Coupled CH₃ tops in isopropyl formate

In isopropyl formate (SMILES CC(C)OC=O), with the dihedrals O–C–O–C near 0° and H–C–O–C near 35°, top 1 is a CH₃ on C and top 2 a CH₃ on C. Let φᵢ be top i's angle from the potential's minimum, right-handed about the bond that points out to it. With pᵢ = −i∂/∂φᵢ, yᵢ = 1 − cos 3φᵢ and sᵢ = sin 3φᵢ, the model on the torus is, in cm⁻¹,

H = 5.38p₁² + 5.38p₂² − 0.04p₁p₂ + 591y₁ + 591y₂ + 78y₁y₂ − 85s₁s₂.

The potential was fitted to MP2/def2-TZVP energies of relaxed structures (rms error 10 cm⁻¹), and the kinetic terms come from the moments of inertia; the rounded numbers define H. Each pᵢ is conserved modulo 3. Let E(σ₁,σ₂) be the lowest level with pᵢ ≡ σᵢ, and bound E(0,0), E(1,0), E(1,1) and E(1,−1) well enough to order them. All claims are about this model, not about experiment.

Bounds, including derived ones and the separated tops' levels, are rounded outwards (lower ones down, upper ones up), unless marked ≈. The percentage comes from the printed numbers.

First separate the tops, using −0.04p₁p₂ ≥ −0.02(p₁² + p₂²), 78y₁y₂ ≥ 0 and −85s₁s₂ ≥ −42.5(s₁² + s₂²). Then H ≥ h₁ + h₂, with h₁ = 5.36p₁² + 591y₁ − 42.5s₁² and h₂ the same for top 2. Plane waves with a bounded tail give their two lowest levels from below: h₁ has 108.77 and 322.398 for σ = 0, and 108.77 and 322.397 for σ = ±1. The sum of the two tops' lowest levels bounds a sector's lowest level. The smaller sum with one top excited, β, bounds its next level.

sector | separable bound | β
(0,0) | 217.54 | 431.168
(1,0) | 217.54 | 431.167
(1,1) | 217.54 | 431.167
(1,−1) | 217.54 | 431.167

Against the upper bound E(0,0) ≤ 233.369992 found below, this is 15.8 too low (6.8% of E(0,0), in 300 ms), whereas the product state closest to the last Ritz vector below gives E(0,0) ≤ 233.82, 0.45 higher. Switching on one coupling at a time (uncertified), −0.04p₁p₂ moves the level by −0.00039 and leaves a slack of 0.42; 78y₁y₂ moves the level by 0.79 and leaves a slack of 0.79; −85s₁s₂ moves the level by −0.48 and leaves a slack of 15.

In waves with pᵢ = σᵢ + 3kᵢ, the diagonal is the kinetic energy plus 1260, and the elements for a step in (p₁, p₂) are −334.5 for ±(3, 0), −334.5 for ±(0, 3), 40.75 for ±(3, 3) and −1.75 for ±(3, −3). Keep |kᵢ| ≤ M. The Ritz vector's mean and variance, evaluated exactly, go into Temple's inequality with β. In the table it first beats the separable bound at M = 3, where it is 235.64 − 2497.7/(431.168 − 235.64) ≈ 222.9 for E(0,0). Differences between sectors are taken before the levels' bounds are rounded.

M | E(0,0) | E(1,0) − E(0,0) | E(1,1) − E(1,−1) | time
1 | [−2426, 400] | [−3274, 2829] | [−3896, 3906] | –
2 | [151, 259] | [−110, 109] | [−117, 117] | 10 ms
3 | [222, 236] | [−14, 14] | [−16, 16] | 20 ms
4 | [232.62, 233.48] | [−1.1, 0.9] | [−1.3, 1.3] | 40 ms
5 | [233.343, 233.373] | [−0.040, 0.031] | [−0.06, 0.06] | 50 ms
6 | [233.36947, 233.37004] | [−0.0009, 0.0006] | [−0.0012, 0.0012] | 70 ms
7 | [233.369985, 233.369993] | [−0.5×10⁻⁵, 1.3×10⁻⁵] | [−1.6×10⁻⁵, 1.6×10⁻⁵] | 100 ms
8 | [233.369991, 233.369992] | [5.68×10⁻⁶, 5.82×10⁻⁶] | [−1.3×10⁻⁷, 1.3×10⁻⁷] | 200 ms
9 | [233.369991, 233.369992] | [5.7661×10⁻⁶, 5.7668×10⁻⁶] | [−7×10⁻¹⁰, 7×10⁻¹⁰] | 300 ms
10 | [233.369991, 233.369992] | [5.7665×10⁻⁶, 5.7666×10⁻⁶] | [−2.5×10⁻¹², 2.3×10⁻¹²] | 200 ms
11 | [233.369991, 233.369992] | [5.7665×10⁻⁶, 5.7666×10⁻⁶] | [−1.14×10⁻¹³, −1.01×10⁻¹³] | 300 ms
12 | [233.369991, 233.369992] | [5.7665×10⁻⁶, 5.7666×10⁻⁶] | [−1.0781×10⁻¹³, −1.0778×10⁻¹³] | 500 ms

The sign of E(1,0) − E(0,0) is fixed at M = 8 and the sign of E(1,1) − E(1,−1) is fixed at M = 11. The last row's bounds also put E(1,1) − E(1,0) in [5.7665×10⁻⁶, 5.7666×10⁻⁶], so the order in isopropyl formate is E(0,0) < E(1,0) < E(1,1) < E(1,−1). The splitting E(1,0) − E(0,0) is 172.87 to 172.88 kHz. For independent tops the splittings would add; here the mean of E(1,±1) departs from that by an amount in [3.63×10⁻¹³, 3.64×10⁻¹³]. Alone, and uncertified, −0.04p₁p₂ would make E(1,1) − E(1,−1) equal to −4.1×10⁻¹⁴, and −85s₁s₂ to 7.7×10⁻¹⁵.

Gaps and ratios use the printed bounds unless stated. Intermediate decimals and uncertified values are each rounded from full precision. The conclusions use the row M = 12.